Six protons and six neutrons in the 0f7/2 shell with an attraction in J = 4 pairs alone: bounds on the lowest T = 0 level

Six protons and six neutrons occupy one j = 7/2 orbit, a finite basis of 16 states. In MeV,
H = −n₄,
where n_J counts the pairs of angular momentum J = 0, …, 7 (isospin 1 for even J, 0 for odd). The lowest level thus has as many J = 4 pairs as its quantum numbers permit. Bound E, the lowest of the 30 levels with isospin T = 0 and any total spin I.

After allowing for any numerical error, bounds are rounded outwards (lower ones down, upper ones up). Gaps and percentages come from the printed numbers.

⟨H⟩ depends only on the mean n_J ≥ 0, so minimizing it under any conditions that every state obeys bounds E from below. There are 12·11/2 = 66 pairs, so E ≥ 66·(−1) = −66. Written as a sum over pairs, T² fixes Y = n₀ + n₂ + n₄ + n₆ at T(T + 1)/2 + 3·12·10/8 = 45. These sum rules give −45.000, at n₁ = 21 and n₄ = 45.

The square of the rank-k multipole operator (k = 1, …, 7) can't be negative. Recoupled into pairs, it is G_k = 12 + 2 Σ R_k(J) n_J ≥ 0, with R_k(J) = −8(−1)^J{7/2 7/2 J; 7/2 7/2 k} (a 6j symbol). The isovector one (k ≥ 1) is G′_k = 36 + 2 (Σ_(J even) − 3 Σ_(J odd)) R_k(J) n_J ≥ 0. The four holes form pairs too. In a channel of w = 2J + 1 (singlet) or 3(2J + 1) (triplet) states, reordering the operators counts h_J = n_J + w(1 − 2·12/16) ≥ 0 of them, so n₀ ≥ 3/2, n₁ ≥ 3/2, n₂ ≥ 15/2, n₃ ≥ 7/2, n₄ ≥ 27/2, n₅ ≥ 11/2, n₆ ≥ 39/2 and n₇ ≥ 15/2. The SO(5) quasi-spin Casimir gives n₀ = [(12 − v)(10 − v)/4 + t(t + 1)]/8 at seniority v and reduced isospin t. State counting allows (v, t) = (0, 0), (2, 1) and (4, 0), with n₀ = 15/4, 11/4 and 3/2, so n₀ ≤ 15/4.

Of these 23 inequalities the minimum violates eleven. Each step imposes the violated one that raises the bound most. Only the closest runners-up are named.
1. Imposing n₆ ≥ 39/2 gives E ≥ −25.500, at n₁ = 21, n₄ = 51/2 and n₆ = 39/2. In its place, n₂ ≥ 15/2 would give −37.500, G₅ (which was −30) would give −38.349 and n₀ ≥ 3/2 would give −43.500.
2. Imposing n₂ ≥ 15/2 gives E ≥ −18.000, at n₁ = 21, n₂ = 15/2, n₄ = 18 and n₆ = 39/2. In its place, n₀ ≥ 3/2 would give −24.000, G₅ (which was −18) would give −25.332 and n₃ ≥ 7/2 would give no gain.
3. Imposing n₀ ≥ 3/2 gives E ≥ −16.500, at n₀ = 3/2, n₁ = 21, n₂ = 15/2, n₄ = 33/2 and n₆ = 39/2. In its place, n₃ ≥ 7/2 would give no gain.
4. Imposing n₃ ≥ 7/2 gains nothing, but moves the minimum to n₀ = 3/2, n₁ = 35/2, n₂ = 15/2, n₃ = 7/2, n₄ = 33/2 and n₆ = 39/2.
5. Imposing n₅ ≥ 11/2 gains nothing, but moves the minimum to n₀ = 3/2, n₁ = 12, n₂ = 15/2, n₃ = 7/2, n₄ = 33/2, n₅ = 11/2 and n₆ = 39/2.
6. Imposing n₇ ≥ 15/2 gains nothing, but moves the minimum to n₀ = 3/2, n₁ = 9/2, n₂ = 15/2, n₃ = 7/2, n₄ = 33/2, n₅ = 11/2, n₆ = 39/2 and n₇ = 15/2.
7. G₁ = 12 − (126 n₀ + 118 n₁ + 102 n₂ + 78 n₃ + 46 n₄ + 6 n₅ − 42 n₆ − 98 n₇)/63 is −80/21 there. Imposing G₁ ≥ 0 gains nothing, but moves the minimum to n₀ = 3/2, n₁ = 33/14, n₂ = 15/2, n₃ = 7/2, n₄ = 33/2, n₅ = 107/14, n₆ = 39/2 and n₇ = 15/2.
Now all 23 hold, and n₅ ≥ 11/2 is no longer tight. The linear program's multipliers give a certificate, in which no term after the first is negative in this sector. Using Σ n_J = 66,
H = −16.5 + h₆ + h₂ + h₀ − (Y − 45) ≥ −16.5.
Leaving out one group at a time, the linear program falls to −20.840 without the hole pairs, and can spare seniority, the G′_k, the even-rank G_k or the odd-rank G_k.

Trial states in this sector bound E from above. The one of seniority 0, with n_J ≈ 3.75, 1.75, 7.64, 4.08, 13.75, 6.42, 19.86, 8.75, gives E ≤ −13.749. The best T = 0 vector in 72 determinants (40 ms), with n_J ≈ 1.54, 1.66, 7.58, 4.76, 16.23, 6.24, 19.64, 8.35, gives E ≤ −16.229. The best vector's excess of 0.271 MeV over −16.500 comes from the certificate's terms (multiplier times value in the unrounded state), led by 1·0.143 for h₆ (53%), 1·0.0833 for h₂ (31%) and 1·0.0435 for h₀ (16%).

For O of the form a†a†a† (T1) or a†a†a (T2), the three-body terms of O†O + OO† ≥ 0 cancel, which leaves 37 matrix conditions on the n_J, of size ≤ 8. Another minimum of the linear program violates three, above all T2 at rank 11/2 and isospin 1/2. With all 37, a minimum (uncertified) has n_J ≈ 1.50, 1.85, 7.50, 4.34, 16.50, 6.42, 19.50, 8.39.
conditions | E ≥ | gap | time
sum rules | −45.000 | 1630% | <1 ms
linear program | −16.500 | 15% | 2 ms
+ T1 | −16.500 | 15% | 20 ms
+ T2 | −16.500 | 15% | 40 ms
Gaps to the upper bound are shares of the 1.765 MeV of binding below −14.464, the mean energy of all T = 0 states. So −16.500 ≤ E ≤ −16.229 MeV.

For 12 nucleons, each isospin has its own value of Y, and so its own two lower bounds and upper bound:
T | levels | linear program | + T1, T2 | E ≤
0 | 30 | −16.50 | −16.50 | −16.22
1 | 34 | −17.50 | −17.35 | −16.64
2 | 8 | −18.41 | −17.72 | −17.31
The best trial state has T = 2, but these figures don't exclude T = 1 as the lowest.